Local-energy lower bounds in the ³Pᵉ sector of the two-electron ion with Z = 1.2

Two electrons move in continuous space around a fixed nucleus of charge 1.2. In atomic units,
H = p₁²/2 + p₂²/2 − 1.2/r₁ − 1.2/r₂ + 1/r₁₂.
The ³Pᵉ sector has L = 1, even parity and antisymmetry in the positions of 1 and 2. It has no s orbitals, so its continuum starts at E∞ = −0.18, the 2p energy of the one-electron ion. Bound the bottom E₁ of its spectrum from below without knowing any higher level, with gaps relative to the binding energy B = E∞ − E₁.

Bounds and the final range are rounded outwards (lower ends down, upper ends up). Gaps come from the printed numbers.

Barta's inequality. Every function of the sector with L_z = 1 is A times a function of r₁, r₂, r₁₂, with wⱼ = xⱼ + iyⱼ and A = w₁z₂ − z₁w₂. Take φ = N exp(−S) with N = A, which needn't be normalizable. Writing ψ = φf gives ⟨H⟩ = ∫ |φ|² Σᵢ|∇ᵢf|²/(2mᵢ) + ⟨Hφ/φ⟩, so E₁ is at least the infimum of the local energy Hφ/φ = V + Σᵢ(ΔᵢS − |∇ᵢS|² + 2∇ᵢS·∇ᵢN/N)/(2mᵢ), as the kinetic energy annihilates N. The poles of the potential V cancel if S's slope in each distance is exactly that pair's reduced mass times its attraction, divided by 1 plus the order of N's zero where that pair meets, here 1 × 1.2/2 and −0.5 × 1/2. That gives S₀ = 0.6r₁ + 0.6r₂ − 0.25r₁₂ and, with θᵢ the angle at particle i,
Hφ/φ = −0.4225 + 0.15 cos θ₁ + 0.15 cos θ₂.
This is least on a straight line, since a stationary triangle would need all three cosines' coefficients to share a strict sign. With particle 1, 2 or 3 in the middle it is −0.4225, −0.4225 or −0.1225, so E₁ ≥ −0.4225. Dropping the repulsion gives −0.36, which is better. From above, 154 Hylleraas terms give E₁ ≤ −0.201721, which sets the scale B ≈ 0.02172.

Cubic corrections. Take S = S₀ + P/(ℓ² + r₁² + r₂²) with ℓ = 7, where the cubic P leaves those slopes unchanged wherever two particles meet. Hφ/φ is concave in P, so the best P solves a convex problem. Its terms were dropped one at a time, always the one least missed on a sample of triangles. The table admits them in the reverse order, and gives the best bound so far:
term added | E₁ ≥ | gap/B
(r₁ + r₂)(r₁r₂ − r₁₂²) | −0.4225 | 10
(r₁² + r₂²) | −0.41 | 9.6
(r₁³ + r₂³) | −0.319 | 5.4
r₁₂³ | −0.3009 | 4.6
[r₁r₂(r₁ + r₂ − r₁₂) + r₁₂(r₁² + r₂²)/2] | −0.2482 | 2.1
r₁₂² | −0.24 | 1.8
With all the terms, ℓ = 1 gives −0.2575, ℓ = 3 gives −0.2487, ℓ = 20 gives −0.2716 and ℓ = 40 gives −0.32.

Certificates. Clearing denominators turns Hφ/φ − E into a polynomial of degree 11, and its Bernstein coefficients are checked to be nonnegative on boxes of size and shape that cover all triangles, however large. With P's coefficients rounded, which can cost a little,
P = 2.4(r₁² + r₂²) − 0.24(r₁³ + r₂³) − 0.14(r₁ + r₂)(r₁r₂ − r₁₂²) proves E₁ ≥ −0.32;
P = 2.5(r₁² + r₂²) − 0.4(r₁³ + r₂³) − 0.14r₁₂³ − 0.25(r₁ + r₂)(r₁r₂ − r₁₂²) + 0.26[r₁r₂(r₁ + r₂ − r₁₂) + r₁₂(r₁² + r₂²)/2] proves E₁ ≥ −0.2507;
P = 1.44(r₁² + r₂²) + 0.318r₁₂² − 0.376(r₁³ + r₂³) − 0.129r₁₂³ − 0.225(r₁ + r₂)(r₁r₂ − r₁₂²) + 0.243[r₁r₂(r₁ + r₂ − r₁₂) + r₁₂(r₁² + r₂²)/2] proves E₁ ≥ −0.2403. On a few triangles, the local energy of S₀ compares as follows with that for the last P, whose three parts use the unrounded slopes:
r₁, r₂, r₁₂ | Hφ/φ for S₀ | S's three slopes | V | terms linear in S | quadratic term | Hφ/φ
2, 4, 2 | −0.423 | 0.618, 0.522, −0.169 | −0.400 | 0.533 | −0.372 | −0.239
2, 4, 6 | −0.123 | 0.670, 0.607, −0.155 | −0.7333 | 0.8586 | −0.2349 | −0.1096
2, 10, 8 | −0.423 | 0.623, 0.282, −0.0455 | −0.5950 | 0.6484 | −0.2516 | −0.1982
2, 10, 12 | −0.123 | 0.670, 0.352, −0.0900 | −0.636667 | 0.709440 | −0.202658 | −0.129885
4, 20, 20 | −0.261 | 0.653, 0.218, −0.0241 | −0.310 | 0.340 | −0.231 | −0.201
6, 8, 10 | −0.213 | 0.524, 0.394, −0.0410 | −0.250 | 0.216 | −0.191 | −0.225

What holds the cubic bound down at ℓ = 7. The dual optimum (uncertified) is a distribution over the triangles where Hφ/φ is least, here with r₁ ≤ r₂. Each row merges nearby triangles and shows the heaviest:
weight | r₁, r₂, r₁₂
66% | 5.81, 5.82, 9.65
16% | 1.34, 4.00, 2.66 (flat)
9% | infinitely large, as ≈ 0 : 1.00 : 1.00 (flat)
7% | infinitely large, as 1.00 : 1.00 : ≈ 0 (flat)
1% | infinitely large, as 0.23 : 0.97 : 1.00
1% | all others

Higher degrees. Take S = S₀ + P/(ℓ² + r₁² + r₂²)ⁿ, with P of degree 2n + 1 and ℓ from a coarse scan:
n | coefficients | ℓ | E₁ ≥ | gap/B | seconds
1 | 6 | 7 | −0.24 | 1.8 | 0.9
2 | 23 | 7 | −0.20874 | 0.32 | 3
3 | 55 | 7 | −0.20287 | 0.053 | 20
4 | 106 | 7 | −0.201891 | 0.0078 | 100
So −0.201891 ≤ E₁ ≤ −0.201721. The binding energy lies between 0.021721 and 0.021891.